An entropy bound for a polygonal well

(a) A particle in the plane has H = −∇² + N² (ħ²/2m = 1), where N = max[2y − 2x, −x − 2y, 2x − y, x]. Enclose its lowest energy E₀.
(b) As in (a), with N = max[3x − y, 2y − 2x, −x − 2y].
(c) As in (a), with N = max[4x − y, 2y − 2x, −x − 2y].

Bounds are rounded outwards (lower ones down, upper ones up). Percentage gaps come from the rounded numbers as printed.

(a) Cut the polygon N ≤ 1 into triangles from the origin. The polygon's sides are
  2y − 2x = 1 from (1, 3/2) to (−2/3, −1/6): area 5/12, |∇N|² = 8
  −x − 2y = 1 from (−2/3, −1/6) to (1/5, −3/5): area 13/60, |∇N|² = 5
  2x − y = 1 from (1/5, −3/5) to (1, 1): area 2/5, |∇N|² = 5
  x = 1 from (1, 1) to (1, 3/2): area 1/4, |∇N|² = 1
So its area is A = 5/12 + 13/60 + 2/5 + 1/4 = 77/60, and |∇N|² has the mean μ = (10/3 + 13/12 + 2 + 1/4)/(77/60) = 400/77.

The logarithmic Sobolev inequality and Gibbs's principle give βE₀ ≥ 2 + ln(πβ/Z) for every β > 0, where Z = ∫exp(−βN²) = A/β. The best β makes the right side 2. The logarithmic Sobolev bound is E₀ ≥ 2√(π/A) = 2√(60π/77) = 4√1155·√π/77 > 3.12.

The state exp(−aN²/2) has the energy μa + 1/a. The best width of the trial state gives E₀ ≤ 2√μ = 2√(400/77) = 40√77/77 < 4.56.

So 3.12 ≤ E₀ ≤ 4.56, a gap of 32% of the upper bound. A grid gives about 3.66 (uncertified).

(b) The polygon's sides are
  3x − y = 1 from (1/7, −4/7) to (3/4, 5/4): area 17/56, |∇N|² = 10
  2y − 2x = 1 from (3/4, 5/4) to (−2/3, −1/6): area 17/48, |∇N|² = 8
  −x − 2y = 1 from (−2/3, −1/6) to (1/7, −4/7): area 17/84, |∇N|² = 5
So its area is A = 17/56 + 17/48 + 17/84 = 289/336, and |∇N|² has the mean μ = (85/28 + 17/6 + 85/84)/(289/336) = 8.

The logarithmic Sobolev bound is E₀ ≥ 2√(π/A) = 2√(336π/289) = 8√21·√π/17 > 3.82.

The best width of the trial state gives E₀ ≤ 2√μ = 2√8 = 4√2 < 5.66.

So 3.82 ≤ E₀ ≤ 5.66, a gap of 33% of the upper bound. A grid gives about 4.35 (uncertified).

(c) The polygon's sides are
  4x − y = 1 from (1/9, −5/9) to (1/2, 1): area 7/36, |∇N|² = 17
  2y − 2x = 1 from (1/2, 1) to (−2/3, −1/6): area 7/24, |∇N|² = 8
  −x − 2y = 1 from (−2/3, −1/6) to (1/9, −5/9): area 7/36, |∇N|² = 5
So its area is A = 7/36 + 7/24 + 7/36 = 49/72, and |∇N|² has the mean μ = (119/36 + 7/3 + 35/36)/(49/72) = 68/7.

The logarithmic Sobolev bound is E₀ ≥ 2√(π/A) = 2√(72π/49) = 12√2·√π/7 > 4.29.

The best width of the trial state gives E₀ ≤ 2√μ = 2√(68/7) = 4√119/7 < 6.24.

So 4.29 ≤ E₀ ≤ 6.24, a gap of 31% of the upper bound. A grid gives about 4.81 (uncertified).